Quenched free energy of a disordered frustrated Ising chain

Ising spins ± sit on an infinite chain. A step adds a spin, with weight x if it equals the last one, times y if it differs from the one before that. Steps are independently of type A with x = 3 or B with x = 2, equally likely, and y = 2 throughout. Bound γ = lim ⟨ln Z⟩/N = −βf per step.

Bounds are rounded outwards (lower ones down, upper ones up), as are the least and greatest ratios below. Gaps come from the printed numbers.

The state is the last two spins, equal or not. From the old state (row) to the new (column), the transfer matrices are A = [3 2; 6 1] and B = [2 2; 4 1].

By Jensen, averaging Z itself bounds γ from above: (1/2)A + (1/2)B = [5 4; 10 2]/2 has the characteristic polynomial 2λ² − 7λ − 15 and top eigenvalue 5, so γ ≤ 1.6095. Multiplying each type's matrix by some c > 0 only adds ⟨ln c⟩ to γ, but can improve this annealed bound (Morita). Annealing shifts the types' frequencies to 0.562 and 0.438, and c = (7, 9) counters that. It gives [39 32; 78 16]/2, with eigenvalue (55 + √10513)/4 ≈ 39.3832, and subtracting (1/2) ln 7 + (1/2) ln 9 leaves γ ≤ 1.6018. Such weights on runs of 2, 3 and 4 steps give 1.6017676, 1.6017672 and 1.6017671. From below, ln Z is convex in the entries' logarithms, so each entry may be replaced by its geometric mean: [2.44949 2; 4.89898 1] has eigenvalue 4.93772, and γ ≥ 1.5969.

End the product of matrices with the column e = (3, 4), which doesn't change γ. A step M after the k steps W multiplies Z by a weighted mean of the ratios of WMe's components to We's, whatever came earlier. So the mean logarithms of the least and greatest ratio bound γ.
k = 0: Ae = (17, 22): 11/2 to 17/3; Be = (14, 16): 4 to 14/3. So (1/2) ln(11/2) + (1/2) ln 4 ≤ γ ≤ (1/2) ln(17/3) + (1/2) ln(14/3), or 1.545 ≤ γ ≤ 1.638.
k = 1: AAe = (95, 124): 95/17 to 62/11; ABe = (74, 100): 74/17 to 50/11; BAe = (78, 90): 39/7 to 45/8; BBe = (60, 72): 30/7 to 9/2. So (1/4) ln(95/17) + (1/4) ln(74/17) + (1/4) ln(39/7) + (1/4) ln(30/7) ≤ γ ≤ (1/4) ln(62/11) + (1/4) ln(50/11) + (1/4) ln(45/8) + (1/4) ln(9/2), or 1.591 ≤ γ ≤ 1.619.
k = 2: AAAe = (533, 694): 347/62 to 533/95; AABe = (422, 544): 136/31 to 422/95; ABAe = (414, 558): 279/50 to 207/37; ABBe = (324, 432): 108/25 to 162/37; BAAe = (438, 504): 28/5 to 73/13; BABe = (348, 396): 22/5 to 58/13; BBAe = (336, 402): 67/12 to 28/5; BBBe = (264, 312): 13/3 to 22/5. So 1.5967 ≤ γ ≤ 1.6050.
k = 3: AAAAe = (2987, 3892): 5.604 to 5.609; AAABe = (2354, 3076): 4.416 to 4.433; AABAe = (2358, 3042): 5.587 to 5.592; AABBe = (1836, 2376): 918/211 to 297/68; ABAAe = (2322, 3132): 129/23 to 174/31; ABABe = (1836, 2484): 102/23 to 138/31; ABBAe = (1812, 2418): 151/27 to 403/72; ABBBe = (1416, 1896): 118/27 to 79/18; BAAAe = (2454, 2826): 409/73 to 157/28; BAABe = (1932, 2232): 322/73 to 31/7; BABAe = (1944, 2214): 162/29 to 123/22; BABBe = (1512, 1728): 126/29 to 48/11; BBAAe = (1884, 2256): 157/28 to 376/67; BBABe = (1488, 1788): 31/7 to 298/67; BBBAe = (1476, 1746): 123/22 to 291/52; BBBBe = (1152, 1368): 48/11 to 57/13. The unrounded ratios give 1.6008 ≤ γ ≤ 1.6033.

Gaps are relative to the plain annealed bound's excess over the last row's midpoint, 0.0077.
k | sequences | γ ≥ | γ ≤ | gap | time
3 | 16 | 1.6008 | 1.6033 | 32% | <0.01 s
4 | 32 | 1.60131 | 1.60206 | 9.7% | <0.01 s
5 | 64 | 1.60168 | 1.60191 | 3.0% | <0.01 s
6 | 128 | 1.601726 | 1.601793 | 0.87% | <0.01 s
7 | 256 | 1.601759 | 1.601780 | 0.27% | <0.01 s
8 | 512 | 1.6017634 | 1.6017694 | 0.078% | <0.01 s
10 | 2,048 | 1.60176676 | 1.60176730 | 0.0070% | 0.02 s

The periodic chain AB = [14 8; 16 13] grows at 1.6059 per step, above γ. Long pure stretches, with eigenvalues 2 + √13 and (3 + √33)/2, give 1.5995, below γ.